Frustrating spins 1/2 and 1 on a 9-site fragment of the kagome lattice

Sites 1, 2, 4, 5, 8, 9 have spin s = 1; sites 3, 6, 7 have spin s = 1/2. H = Σ J Sᵢ·Sⱼ over 11 bonds:
J = 4 on 1–3, 2–3, 3–4, 3–5, 4–6, 5–7, 6–8, 7–9
J = −1 on 1–2, 8–9
J = x on 4–5
As x rises from 0, bound the first point x* at which the ground state's total spin changes.

Bounds are rounded outwards (lower ones down, upper ones up), and the intercepts and slopes of the states' lines are rounded up. Percentages come from the printed bounds.

Write H = A + xB. For x ≤ 0, Lieb–Mattis applies to the sublattices {1,2,4,5,8,9} and {3,6,7}, of spins 6×1 = 6 and 3×1/2 = 3/2, so S = 9/2. Let E be the lowest energy with S = 9/2, and F that of the other 7 sectors. Certified diagonalization (<0.1 s) gives, at x = 0:
S | multiplets | energy ≥ | slope ⟨B⟩ ≤
1/2 | 178 | −19.059 | −0.494
3/2 | 272 | −20.029 | 0.643
5/2 | 258 | −21.280 | 0.803
7/2 | 177 | −22.437 | 0.852
9/2 | 90 | −23.529 | 0.869
11/2 | 33 | −14.054 | 0.996
13/2 | 8 | −4.187 | 1.001
15/2 | 1 | 13.999 | 1.001

Split B into solvable pieces:
  S₄·S₅ ≥ −1×(1 + 1) = −2
So B ≥ −2. By Weyl, F ≥ −22.437 − 2x while E's state at x = 0 gives E ≤ −23.528 + 0.869x, so x* ≥ 1.091/2.869 ≥ 0.380.

E and F are concave, so they lie above their chords and below their states' lines ⟨A⟩ + x⟨B⟩. The spin holds while one of E's lines is under F's chords, and has changed once one of F's lines is under E's chords. A coarse scan first finds the spin changed at x = 2, so start there.
x = 2: E ≥ −21.913 with line −23.358 + 0.723x, and F ≥ −22.778 (S = 7/2) with line −20.679 − 1.048x.
  −23.528 + 0.869x minus F's chord is −1.091 at 0 and 0.988 at 2, so x* ≥ 2×1.091/2.079 ≥ 1.04.
  −20.679 − 1.048x minus E's chord is 2.85 at 0 and −0.862 at 2, so x* ≤ 2×2.85/3.712 ≤ 1.54.
x = 1.3: E ≥ −22.445 with line −23.473 + 0.792x, and F ≥ −22.081 (S = 7/2) with line −20.872 − 0.929x.
  [0, 1.3] is safe: at worst, at 1.3, −22.443 < −22.081.
  −23.473 + 0.792x minus F's chord is −0.3624 at 1.3 and 0.889 at 2, so x* ≥ 1.3 + 0.7×0.3624/1.2514 ≥ 1.502.
  −20.872 − 0.929x minus E's chord is 0.3653 at 1.3 and −0.817 at 2, so x* ≤ 1.3 + 0.7×0.3653/1.1823 ≤ 1.517.
x = 1.52: E ≥ −22.2719 with line −23.4468 + 0.7731x, and F ≥ −22.2901 (S = 7/2) with line −20.8044 − 0.9773x.
  −23.4468 + 0.7731x minus F's chord is −0.36077 at 1.3 and 0.018412 at 1.52, so x* ≥ 1.3 + 0.22×0.36077/0.379182 ≥ 1.5093.
  −20.8044 − 0.9773x minus E's chord is 0.37011 at 1.3 and −0.017996 at 1.52, so x* ≤ 1.3 + 0.22×0.37011/0.388106 ≤ 1.5098.

So 1.5093 ≤ x* ≤ 1.5098. The width is 0.033% of the lower end, and Weyl's bound reached 25% of that end. To first order in x, S = 1/2 would cross at (−19.059 + 23.529)/(0.869 + 0.494) ≈ 3.28. Classical spins start to cant near 1.33. Further diagonalization finds a ground state with S = 7/2 at x = 1.52, 2 and 3; S = 1/2 at x = 5 and 10.